Lower bounds from smaller clusters, for charges (+2, +1, −1, −1, −1) of masses (5, 1, 1, 1, 1) in a plane

Five point charges move in a continuous plane, with H = Σ pᵢ²/2mᵢ + Σᵢ<ⱼ qᵢqⱼ/rᵢⱼ and ħ = 1. Particles 1 to 5 have charges +2, +1, −1, −1, −1 and masses 5, 1, 1, 1, 1. E is the bottom of the spectrum, at zero total momentum. No exclusion principle is imposed, as if identical particles were bosons or all had different internal states. Labels such as 13 name groups of particles. Bound E by splitting H.

Bounds are rounded outwards (lower ones down, upper ones up), with each ν in the sums over pairs rounded down. Gaps, and percentages of them, come from the printed numbers.

If H is split into pieces, E is at least the sum of their ground energies. An attraction −g/r with kinetic energy νk²/2, where the momentum k is conjugate to the separation, has the ground energy −2g²/ν. An isolated pair has ν = 1/mᵢ + 1/mⱼ:
attracting pairs | g | ν | energy alone
13, 14, 15 | 2 | 1.2 | −20/3
23, 24, 25 | 1 | 2 | −1

Drop the repulsions (12, 34, 35, 45) and divide each particle's kinetic energy equally among its attractions. Rounded down, the pairs get ν₁₃ = ν₁₄ = ν₁₅ = 17/30; ν₂₃ = ν₂₄ = ν₂₅ = 5/6, so E ≥ −2[3 × 4/(17/30) + 3 × 1/(5/6)] ≥ −49.553. Better, particle 1 gives 1/3 to 13, 1/3 to 14 and 1/3 to 15; 2 gives 1/3 to 23, 1/3 to 24 and 1/3 to 25; 3 gives 0.87 to 13 and 0.13 to 23; 4 gives 0.87 to 14 and 0.13 to 24; 5 gives 0.87 to 15 and 0.13 to 25. Then ν₁₃ = ν₁₄ = ν₁₅ = 0.9366; ν₂₃ = ν₂₄ = ν₂₅ = 0.4633, and E ≥ −2[3 × 4/0.9366 + 3 × 1/0.4633] ≥ −38.576.

At zero total momentum p₁ can be eliminated, and any combination Σcₙpₙ with cⱼ − cᵢ = 1 (and c₁ = 0) is conjugate to the separation of i and j. A semidefinite program picks
k₁₃ = 0.24p₂ + p₃ + 0.1p₄ + 0.1p₅, ν₁₃ = 1.068
k₁₄ = 0.24p₂ + 0.1p₃ + p₄ + 0.1p₅, ν₁₄ = 1.068
k₁₅ = 0.24p₂ + 0.1p₃ + 0.1p₄ + p₅, ν₁₅ = 1.068
k₂₃ = −0.65p₂ + 0.35p₃ − 0.06p₄ − 0.06p₅, ν₂₃ = 0.788
k₂₄ = −0.65p₂ − 0.06p₃ + 0.35p₄ − 0.06p₅, ν₂₄ = 0.788
k₂₅ = −0.65p₂ − 0.06p₃ − 0.06p₄ + 0.35p₅, ν₂₅ = 0.788
To three decimals, Σνk² is 1.183p₂² + 1.192p₃² + 1.192p₄² + 1.192p₅² + 0.38p₂·p₃ + 0.38p₂·p₄ + 0.38p₂·p₅ + 0.388p₃·p₄ + 0.388p₃·p₅ + 0.388p₄·p₅, and twice the kinetic energy is 1.2p₂² + 1.2p₃² + 1.2p₄² + 1.2p₅² + 0.4p₂·p₃ + 0.4p₂·p₄ + 0.4p₂·p₅ + 0.4p₃·p₄ + 0.4p₃·p₅ + 0.4p₄·p₅. Unrounded, the latter minus the former is positive semidefinite. So E ≥ −2[3 × 4/1.068 + 3 × 1/0.788] ≥ −30.087.

A triple can also keep part of a repulsion. Each takes a positive part of the kinetic form, which fixes its three ν (rounded here, with their shares of the isolated values; the rest of each is spent in triples that lack that pair). Its energy is at least inf (hφ)/φ for its Hamiltonian h and any φ > 0 (Barta). Here log φ is a polynomial of 255 terms in compactified distances, and Bernstein expansions verify the infimum. With optimized shares:
134 (and likewise 135, 145): potential −0.79/r₁₃ − 0.79/r₁₄ + 0.98/r₃₄, with ν₁₃ = 0.4358 (36%), ν₁₄ = 0.4358 (36%), ν₃₄ = 0.4087 (20%). Its pair 13 alone would have −2.864, and the triple is above −2.9099.
234 (and likewise 235, 245): potential −0.025/r₂₃ − 0.025/r₂₄ + 0.02/r₃₄, with ν₂₃ = 0.03488 (1.7%), ν₂₄ = 0.03488 (1.7%), ν₃₄ = 0.00137 (0.069%). Its pair 23 alone would have −0.0358, and the triple is above −0.0535.
123 (and likewise 124, 125): potential −0.42/r₁₃ − 0.95/r₂₃ + (2/3)/r₁₂, with ν₁₃ = 0.3164 (26%), ν₂₃ = 1.0671 (53%), ν₁₂ = 0.2744 (23%). Its pair 23 alone would have −1.692, and the triple is above −1.7281.
So E ≥ −3 × 2.9099 − 3 × 0.0535 − 3 × 1.7281 ≥ −14.075.

From above, 300 correlated Gaussians give E ≤ −11.914, in ball arithmetic. Relative to that energy:
pieces | E ≥ | gap | seconds
pairs, equal shares | −49.553 | 316% | –
pairs, tuned shares | −38.576 | 224% | –
pairs, mixed momenta | −30.087 | 153% | 0.04
triples | −14.075 | 18% | 99
Thus −14.075 ≤ E ≤ −11.914, from the row for triples. Triples close 88% of the gap that pairs leave.

The rest is uncertified. The triples' own trial energies add up to −13.826, so up to about 12% of their gap comes from bounding them, and the rest from the splitting. With the repulsions dropped, the best triples would give about −28.8. In the Gaussian state the repulsion is 3.02 (12) and 7.02 (34, 35, 45), or 55% of the pairs' gap of 18.173. Each triple's mean in that state exceeds its bound. The last column is the loss, relative to |E|, of the best splitting without that triple and its copies.
triple | mean | excess, over all copies | loss without it
134 (×3) | −2.5474 | 1.0875 | 59%
234 (×3) | −0.0162 | 0.1119 | under 0.5%
123 (×3) | −1.4081 | 0.9600 | 39%

The relaxations' optimal ⟨1/r⟩, beside the Gaussian state's:
pairs | coupling | pairs' optimum | triples' optimum | Gaussians
12 | +2 | dropped | 1.5 | 1.51
13, 14, 15 | −2 | 7.49 | 4.5 | 4.75
23, 24, 25 | −1 | 5.08 | 2.6 | 1.79
34, 35, 45 | +1 | dropped | 1.3 | 2.34